The first gap of a non-separable two-dimensional optical lattice, without searching the zone

An atom in the infinite continuum has H = −(∂x² + 2∂y²) + V, of period 2π in each coordinate, with

V = −1.5 C₁ − 2 C₂ − C₃ − 0.8 C₄ + 0.8 C₅ − 0.2 C₆
C₁ = cos x
C₂ = cos y
C₃ = cos 2x
C₄ = cos x cos y
C₅ = cos x cos 2y
C₆ = cos 3x cos y

All quantities are dimensionless, and Eₙ(k) is the nth Bloch level. Bound Δ = min E₂(k) − max E₁(k).

Bounds are rounded outwards (lower ones down, upper ones up). Percentages and bounds on Δ come from the printed numbers.

First compare with separable potentials. For factors in [−1, 1], a product falls short of 1 by at most the sum of their shortfalls, and is at most the mean of their squares. Both bounds are exact at the origin:

−1 + cos x + cos y ≤ C₄ ≤ 1/2 + (1/4) cos 2x + (1/4) cos 2y
−1 + cos x + cos 2y ≤ C₅ ≤ 1/2 + (1/4) cos 2x + (1/4) cos 4y
−1 + cos 3x + cos y ≤ C₆ ≤ 1/2 + (1/4) cos 6x + (1/4) cos 2y
V ≥ V₋ = −1.3 − 0.7 cos x − 1.2 cos 2x − 0.05 cos 6x − 2 cos y + 0.55 cos 2y
V ≤ V₊ = 1.4 − 2.3 cos x − 0.8 cos 2x − 0.2 cos 3x − 3 cos y + 0.2 cos 4y

Their bands are sums of one-dimensional bands, whose edges are periodic or antiperiodic levels. Leaving out the constants:

axis | V₋: band 1 starts above | V₋: band 2 starts above | V₊: band 1 ends below
x | −0.532 | 0.510 | −1.666
y | −0.679 | 1.030 | −1.391

So E₁ ≤ 1.4 − 1.666 − 1.391 = −1.657 and, exciting along x, E₂ ≥ −1.3 + 0.51 − 0.679 = −1.469. That proves Δ ≥ 0.188.

Next put walls at x, y = ±π. Every Bloch state is allowed by free (Neumann) walls, and every state within hard (Dirichlet) walls obeys any Bloch condition. So at all k, E₂ is at least the second free level N₂, and E₁ at most the first hard level D₁. The box's states separate by parity. Term by term V ≥ −(1.5×1 + 2×1 + 1×1 + 0.8×1 + 0.8×1 + 0.2×1) = −6.3, and subdividing the cell proves V ≥ v = −4.71.

The factor cosⁿ(x/2) vanishes on the walls, and has ⟨−∂x²⟩ = n²/(8n − 4) and ⟨cos hx⟩ = n!²/[(n − h)!(n + h)!]. The product with n = 5 and 2 has kinetic energy 25/36 + 2/3, and ⟨C₁⟩ = 5/6, ⟨C₂⟩ = 2/3, ⟨C₃⟩ = 10/21, ⟨C₄⟩ = 5/9, ⟨C₅⟩ = 5/36 and ⟨C₆⟩ = 5/42. So D₁ ≤ −2.055, which with the bound from V₋ gives Δ ≥ 0.586.

N₂ is the least of the second all-even free level and the other parities' lowest ones. To see how one is bounded, take the lowest that is odd only in y.

function | kinetic energy t | mean square
f₁ = sin(y/2) | 0.5 | 1/2
f₂ = cos x sin(y/2) | 1.5 | 1/4
f₃ = cos 2x sin(y/2) | 4.5 | 1/4
f₄ = sin(3y/2) | 4.5 | 1/2
f₅ = cos x sin(3y/2) | 5.5 | 1/4
f₆ = cos 2x sin(3y/2) | 8.5 | 1/4
f₇ = cos 3x sin(y/2) | 9.5 | 1/4
f₈ = sin(5y/2) | 12.5 | 1/2
f₉ = cos 3x sin(3y/2) | 13.5 | 1/4
f₁₀ = cos x sin(5y/2) | 13.5 | 1/4
f₁₁ = cos 4x sin(y/2) | 16.5 | 1/4
f₁₂ = cos 2x sin(5y/2) | 16.5 | 1/4
f₁₃ = cos 4x sin(3y/2) | 20.5 | 1/4

C₁f₁ = f₂
C₂f₁ = −(1/2) f₁ + (1/2) f₄
C₃f₁ = f₃
C₄f₁ = −(1/2) f₂ + (1/2) f₅
C₅f₁ = −(1/2) f₅ + (1/2) f₁₀
C₆f₁ = −(1/2) f₇ + (1/2) f₉
Vf₁ = f₁ − 1.1 f₂ − f₃ − f₄ − 0.8 f₅ + 0.1 f₇ − 0.1 f₉ + 0.4 f₁₀
C₁f₂ = (1/2) f₁ + (1/2) f₃
C₂f₂ = −(1/2) f₂ + (1/2) f₅
C₃f₂ = (1/2) f₂ + (1/2) f₇
C₄f₂ = −(1/4) f₁ − (1/4) f₃ + (1/4) f₄ + (1/4) f₆
C₅f₂ = −(1/4) f₄ − (1/4) f₆ + (1/4) f₈ + (1/4) f₁₂
C₆f₂ = −(1/4) f₃ + (1/4) f₆ − (1/4) f₁₁ + (1/4) f₁₃
Vf₂ = −0.55 f₁ + 0.5 f₂ − 0.5 f₃ − 0.4 f₄ − f₅ − 0.45 f₆ − 0.5 f₇ + 0.2 f₈ + 0.05 f₁₁ + 0.2 f₁₂ − 0.05 f₁₃

Orthogonal to f₁ and f₂, H ≥ t + v ≥ 4.5 − 4.71 = −0.21. So E = −1.38 is a lower bound if the Schur complement of H − E on f₁ and f₂ is nonnegative. Each other function lowers that by at most the product of its couplings over t + v − E, which leaves 1/2 × [[a, b], [b, c]], with
a = 2.88 − 1.5/1.17 − 0.32/2.17 − 0.005/6.17 − 0.085/10.17 ≥ 1.441
c = 1.69 − 0.285/1.17 − 0.5/2.17 − 0.10125/5.17 − 0.125/6.17 − 0.04/9.17 − 0.02125/13.17 − 0.00125/17.17 ≥ 1.17
|b| = |−0.55 − 0.65/1.17 − 0.4/2.17 + 0.025/6.17| ≤ 1.286
As a > 0 and ac ≥ b², this level is at least −1.38. That is above the −1.469 from V₋.

In large bases of sines and cosines, Ritz's method and a Schur complement, with V ≥ −4.71 on the omitted functions, give:

walls | first function | its energy | lowest level | second level
free | 1 | 0 | [−2.145, −2.144] | [0.751, 0.752]
free | sin(y/2) | 1.5 | [−0.04279, −0.04278] | –
free | sin(x/2) | 1 | [0.154, 0.155] | –
free | sin(x/2) sin(y/2) | 2.3 | [2.007, 2.008] | –
hard | cos(x/2) cos(y/2) | −1.2 | [−2.10048, −2.10047] | –

So N₂ ≥ −0.04279, from the sin(y/2) level, D₁ ≤ −2.10047, and Δ ≥ 2.05768. Conversely, E₂ ≤ −0.04278 at k = (0, 1/2) and E₁ ≥ −2.10048 at (1/2, 1/2), so Δ ≤ 2.05770. Reflected in the walls, a box's states are Bloch states, and here the walls lose nothing within the precision. Smaller bases, with at least one function for each level, fall short of that upper bound on Δ as follows.

kinetic energy up to | free functions | N₂ ≥ | D₁ ≤ | Δ ≥ | relative shortfall | time
1 | 5 | −3.36 | −1.19 | −2.17 | 205% | 8 ms
2.5 | 9 | −1.97 | −1.19 | −0.78 | 138% | 16 ms
5 | 16 | −0.90 | −1.94 | 1.04 | 49% | 8 ms
10 | 28 | −0.053 | −2.082 | 2.029 | 1.4% | 9 ms
20 | 51 | −0.0432 | −2.0996 | 2.0564 | 0.063% | 10 ms
40 | 98 | −0.04279 | −2.10046 | 2.05767 | 0.0015% | 13 ms

Moving one pair of walls to 0 and 2π gives N₂ ≥ −2.143 and D₁ ≤ 0.222 for x; N₂ ≥ −2.103 and D₁ ≤ −0.039 for y. Each of these fails to separate the bands.